The anatomy of a DQG certificate for H₃GeSH, (12e, 11o)

The model geometry is Cs, with these bond lengths in Å: Ge–S 2.23; S–H1 1.35; Ge–H2 1.53; Ge–H3, Ge–H4 1.54. Angles: H2–Ge–S 105°, H3–Ge–S 111°, H1–S–Ge 95°. Dihedrals: H3–Ge–S–H1 −61°, H2–Ge–S–H1 180°. H is the Coulomb Hamiltonian of 12 electrons in the 11 natural orbitals of a ¹A′ CASSCF/cc-pVDZ solution, with 20 inner orbitals (15 a′, 5 a″) kept full. This finite model is defined by its integrals in double precision, and its lower bounds say nothing about the continuum.

Orbitals (Cs labels; main atomic weights):
1 (a″): S 3p
2 (a′): σ(Ge–S, Ge–H); Ge 4s 50%, H3/H4 1s 26%
3 (a′): σ(Ge–S, S–H1); S 3p 47%, Ge 4p 22%
4 (a′): σ(Ge–S, Ge–H2); S 3p 45%, Ge 4p 26%
5 (a″): σ(Ge–H3, Ge–H4); H3/H4 1s 59%, Ge 4p 38%
6 (a′): σ(S–H1, Ge–H2); S 3p 31%, H2 1s 22%, H1 1s 19%
7 (a′): σ*(Ge–S, Ge–H); Ge 4s 34%, H3/H4 1s 25%, S 3p 20%
8 (a′): σ*(S–H1); H1 1s 36%, S 3p 25%, H2 1s 11%
9 (a″): σ*(Ge–H3, Ge–H4); Ge 4p 53%, H3/H4 1s 38%
10 (a′): σ*(Ge–H2); Ge 4p 46%, H2 1s 28%
11 (a′): σ*(Ge–S); Ge 4p 39%, H3/H4 1s 13%, non-valence 30%

The determinant Φ with occupations |22222200000⟩ lies at −2475.2081 hartree. E is H's lowest singlet eigenvalue, in millihartree (mEh) from there, and −E will be called the correlation energy. Which spin and symmetry blocks of the D, Q and G conditions carry the lower bound, and which squares hold its slack?

Energy bounds are rounded outwards (lower ones down, upper ones up). The gaps and percentages that follow come from the printed numbers, except the channels' shares in Φ and Ψ, which are rounded to add up to 100%.

⟨H⟩ is linear in the one- and two-electron density matrices (the moments), so its minimum under conditions that every state obeys is a lower bound, here certified in interval arithmetic. The minimizing moments are called the optimum. With annihilators a, occupations n = a†a and their total N, ⟨B†B⟩ ≥ 0 for any linear combination B of monomials aa (D), a†a† (Q) or a†a (G). The moments are spin-invariant, and obey the sum rules ⟨X(N − 12)⟩ = ⟨XS_z⟩ = 0 for X = 1 or a†a. So the 12 electrons form 21 singlet and 45 triplet pairs, and the 10 holes 15 and 30. The singlet operators are P(p,q) = (a_p↑a_q↓ + a_q↑a_p↓)/√2, P(p,p) = a_p↑a_p↓ and C(p,q) = (a†_p↑a_q↑ + a†_p↓a_q↓)/√2, and the triplets are represented by R(p,q) = a_p↑a_q↑ and M(p,q) = a†_p↑a_q↓. Each condition thus splits into a singlet and a triplet channel, which are matrices with a row for each operator.

Full CI (30,744 ¹A′ functions) gives a state Ψ with the leading weights |22222200000⟩ 0.941, |22212101010⟩ 0.0032, |22222002000⟩ 0.0029, |22220200200⟩ 0.0028, |21221210100⟩ 0.0027, |22220220000⟩ 0.0020 and occupations 1.993, 1.986, 1.976, 1.976, 1.974, 1.972, 0.035, 0.028, 0.021, 0.020, 0.017. Ψ proves E ≤ −76.45 and is numerically exact, so a lower bound's gap to that is its own slack. DQG gives E ≥ −92.97 in 53 s, a gap of 16.52 mEh, or 22% of the correlation energy.

The multipliers found write H − L = Σ w B†B, with L the bound and w ≥ 0 in mEh, up to the sum rules and the spin average. So in Φ the squares add up to −L = 92.97 mEh. These are the largest, with the leading terms of each normalized B (all such details are uncertified).
block | terms of B that annihilate Φ | its other terms | w | ⟨B†B⟩ in Φ | product
G singlet A′ | 0.56 C(6,8) − 0.38 C(3,8) + 0.31 C(4,8) + … | 0.07 C(8,6) + 0.06 C(4,4) − 0.06 C(5,5) − 0.04 C(8,3) + 0.04 C(10,4) + … | 709 | 0.014 | 9.93
G singlet A′ | 0.45 C(3,11) + 0.32 C(2,7) + 0.32 C(5,9) + … | −0.14 C(5,5) + 0.08 C(1,1) + 0.07 C(7,2) + 0.06 C(11,3) − 0.05 C(10,4) + … | 440 | 0.020 | 8.80
G triplet A′ | 0.58 M(5,9) + 0.44 M(2,7) + 0.29 M(2,11) + … | −0.08 M(9,5) − 0.04 M(11,3) − 0.03 M(11,2) − 0.03 M(7,6) − 0.03 M(7,2) + … | 613 | 0.013 | 7.97
G singlet A′ | −0.25 C(4,6) − 0.25 C(3,7) + 0.24 C(7,8) + … | 0.25 C(5,5) − 0.24 C(1,1) + 0.18 C(2,2) − 0.11 C(3,3) − 0.06 C(4,4) + … | 1142 | 0.0065 | 7.42
That is 37% of the sum.

In Ψ they add up to the gap, and the bound would be exact if every B annihilated Ψ. These are the largest there.
block | terms of B that annihilate Φ | its other terms | w | ⟨B†B⟩ in Ψ | product
G singlet A′ | −0.25 C(4,6) − 0.25 C(3,7) + 0.24 C(7,8) + … | 0.25 C(5,5) − 0.24 C(1,1) + 0.18 C(2,2) − 0.11 C(3,3) − 0.06 C(4,4) + … | 1142 | 0.0011 | 1.26
G singlet A′ | 0.45 C(3,11) + 0.32 C(2,7) + 0.32 C(5,9) + … | −0.14 C(5,5) + 0.08 C(1,1) + 0.07 C(7,2) + 0.06 C(11,3) − 0.05 C(10,4) + … | 440 | 0.0019 | 0.836
G singlet A″ | 0.42 C(7,9) + 0.41 C(2,5) + 0.29 C(9,11) + … | −0.03 C(11,5) − 0.03 C(7,5) − 0.02 C(9,3) − 0.02 C(9,6) − 0.01 C(10,5) + … | 607 | 0.0011 | 0.668
G singlet A″ | 0.63 C(1,11) + 0.33 C(3,9) − 0.32 C(1,8) + … | 0.06 C(11,1) + 0.05 C(9,3) − 0.04 C(8,1) + 0.03 C(11,5) + 0.03 C(9,4) + … | 241 | 0.0025 | 0.603
That is 20% of the sum.

Each channel's share of those two sums, over all its squares before rounding, and the bound without it:
channel | rows | in Φ | in Ψ | E ≥ without it | factor on the gap
D singlet | 66 | 14% | 8% | −95.54 | ×1.16
D triplet | 55 | < 1% | 1% | −92.98 | ×1.00
Q singlet | 66 | 16% | 16% | −99.1 | ×1.37
Q triplet | 55 | < 1% | 8% | −94.27 | ×1.08
G singlet | 121 | 43% | 49% | −400 | ×19.6
G triplet | 121 | 27% | 18% | −105.3 | ×1.75

Without the G singlet, the optimum violates G, for example on orbitals 2 [σ(Ge–S, Ge–H)], 3 [σ(Ge–S, S–H1)], 4 [σ(Ge–S, Ge–H2)], 6 [σ(S–H1, Ge–H2)], 8 [σ*(S–H1)] and 10 [σ*(Ge–H2)]. Take B₁ = a†₄↑a₆↑, B₂ = a†₂↑a₃↑ and B₃ = a†₈↓a₁₀↓.
rounded mean of | Ψ | optimum
B₁†B₁ = (1−n₄↑)n₆↑ = n₆↑ − n₄↑n₆↑ | 0.012 | 0.112
B₂†B₂ = (1−n₂↑)n₃↑ = n₃↑ − n₂↑n₃↑ | 0.007 | 0.072
B₃†B₃ = (1−n₈↓)n₁₀↓ = n₁₀↓ − n₈↓n₁₀↓ | 0.010 | 0.062
B₁†B₂ = a†₆↑a₄↑a†₂↑a₃↑ = a†₂↑a†₆↑a₄↑a₃↑ | 0.000 | 0.091
B₁†B₃ = a†₆↑a₄↑a†₈↓a₁₀↓ = a†₆↑a†₈↓a₁₀↓a₄↑ | −0.003 | −0.072
B₂†B₃ = a†₃↑a₂↑a†₈↓a₁₀↓ = a†₃↑a†₈↓a₁₀↓a₂↑ | 0.000 | 0.025
For B = B₁ − B₂ + B₃, the last column gives ⟨B†B⟩ = 0.112 + 0.072 + 0.062 − 2×0.091 − 2×0.072 − 2×0.025 = −0.130, against 0.023 in Ψ.

Without the G triplet, the optimum violates G, for example on orbital 5 [σ(Ge–H3, Ge–H4)]. For B = a†₅↑a₅↓, B†B = (1−n₅↑)n₅↓ = n₅↓ − n₅↑n₅↓ has the mean 0.005 in Ψ, but −0.003 in that optimum.

Without the Q singlet, the optimum violates Q, for example on orbitals 1 [S 3p], 2 [σ(Ge–S, Ge–H)] and 11 [σ*(Ge–S)]. Take B₁ = a†₁₁↑a†₁₁↓, B₂ = a†₂↑a†₂↓ and B₃ = a†₁↑a†₁↓.
rounded mean of | Ψ | optimum
B₁†B₁ = (1−n₁₁↑)(1−n₁₁↓) = 1 − n₁₁↑ − n₁₁↓ + n₁₁↑n₁₁↓ | 0.9855 | 0.9813
B₂†B₂ = (1−n₂↑)(1−n₂↓) = 1 − n₂↑ − n₂↓ + n₂↑n₂↓ | 0.0019 | 0.0069
B₃†B₃ = (1−n₁↑)(1−n₁↓) = 1 − n₁↑ − n₁↓ + n₁↑n₁↓ | 0.0018 | 0.0007
B₁†B₂ = a₁₁↓a₁₁↑a†₂↑a†₂↓ = a†₂↑a†₂↓a₁₁↓a₁₁↑ | −0.0154 | −0.0662
B₁†B₃ = a₁₁↓a₁₁↑a†₁↑a†₁↓ = a†₁↑a†₁↓a₁₁↓a₁₁↑ | −0.0228 | −0.0410
B₂†B₃ = a₂↓a₂↑a†₁↑a†₁↓ = a†₁↑a†₁↓a₂↓a₂↑ | 0.0006 | −0.0017
For B = B₁ + 5B₂ + 8B₃, the last column gives ⟨B†B⟩ = 0.9813 + 25×0.0069 + 64×0.0007 − 10×0.0662 − 16×0.0410 − 80×0.0017 = −0.2554, against 0.6774 in Ψ.

Without the D singlet, the optimum violates D, for example on orbitals 2 [σ(Ge–S, Ge–H)], 5 [σ(Ge–H3, Ge–H4)] and 9 [σ*(Ge–H3, Ge–H4)]. Take B₁ = a₂↓a₂↑, B₂ = a₅↓a₅↑ and B₃ = a₉↓a₉↑.
rounded mean of | Ψ | optimum
B₁†B₁ = n₂↑n₂↓ | 0.9881 | 0.9877
B₂†B₂ = n₅↑n₅↓ | 0.9821 | 0.9828
B₃†B₃ = n₉↑n₉↓ | 0.0042 | 0.0061
B₁†B₂ = a†₂↑a†₂↓a₅↓a₅↑ | 0.0031 | 0.0050
B₁†B₃ = a†₂↑a†₂↓a₉↓a₉↑ | −0.0190 | −0.0541
B₂†B₃ = a†₅↑a†₅↓a₉↓a₉↑ | −0.0538 | −0.0675
For B = B₁ + B₂ + 14B₃, the last column gives ⟨B†B⟩ = 0.9877 + 0.9828 + 196×0.0061 + 2×0.0050 − 28×0.0541 − 28×0.0675 = −0.2287, against 0.7612 in Ψ.

Without the Q triplet, the optimum violates Q, for example on orbitals 1 [S 3p], 8 [σ*(S–H1)] and 11 [σ*(Ge–S)]. Take B₁ = a†₁↑a†₈↑ and B₂ = a†₁↑a†₁₁↑.
rounded mean of | Ψ | optimum
B₁†B₁ = (1−n₁↑)(1−n₈↑) = 1 − n₁↑ − n₈↑ + n₁↑n₈↑ | 0.00277 | 0.00334
B₂†B₂ = (1−n₁↑)(1−n₁₁↑) = 1 − n₁↑ − n₁₁↑ + n₁↑n₁₁↑ | 0.00197 | 0.00192
B₁†B₂ = −(1 − n₁↑)a†₁₁↑a₈↑ | 0.00061 | 0.00292
In the last column the cross term's size exceeds the Cauchy–Schwarz limit √(0.00334×0.00192) = 0.00253. For B = B₁ − B₂, ⟨B†B⟩ = 0.00334 + 0.00192 − 2×0.00292 = −0.00058, against 0.00352 in Ψ.

Dropping a single symmetry block of G gives these lower bounds, and factors on the gap.
symmetry | rows | singlet | triplet
A′ | 73 | −387 (×18.8) | −104.2 (×1.68)
A″ | 48 | −101.0 (×1.49) | −94.22 (×1.08)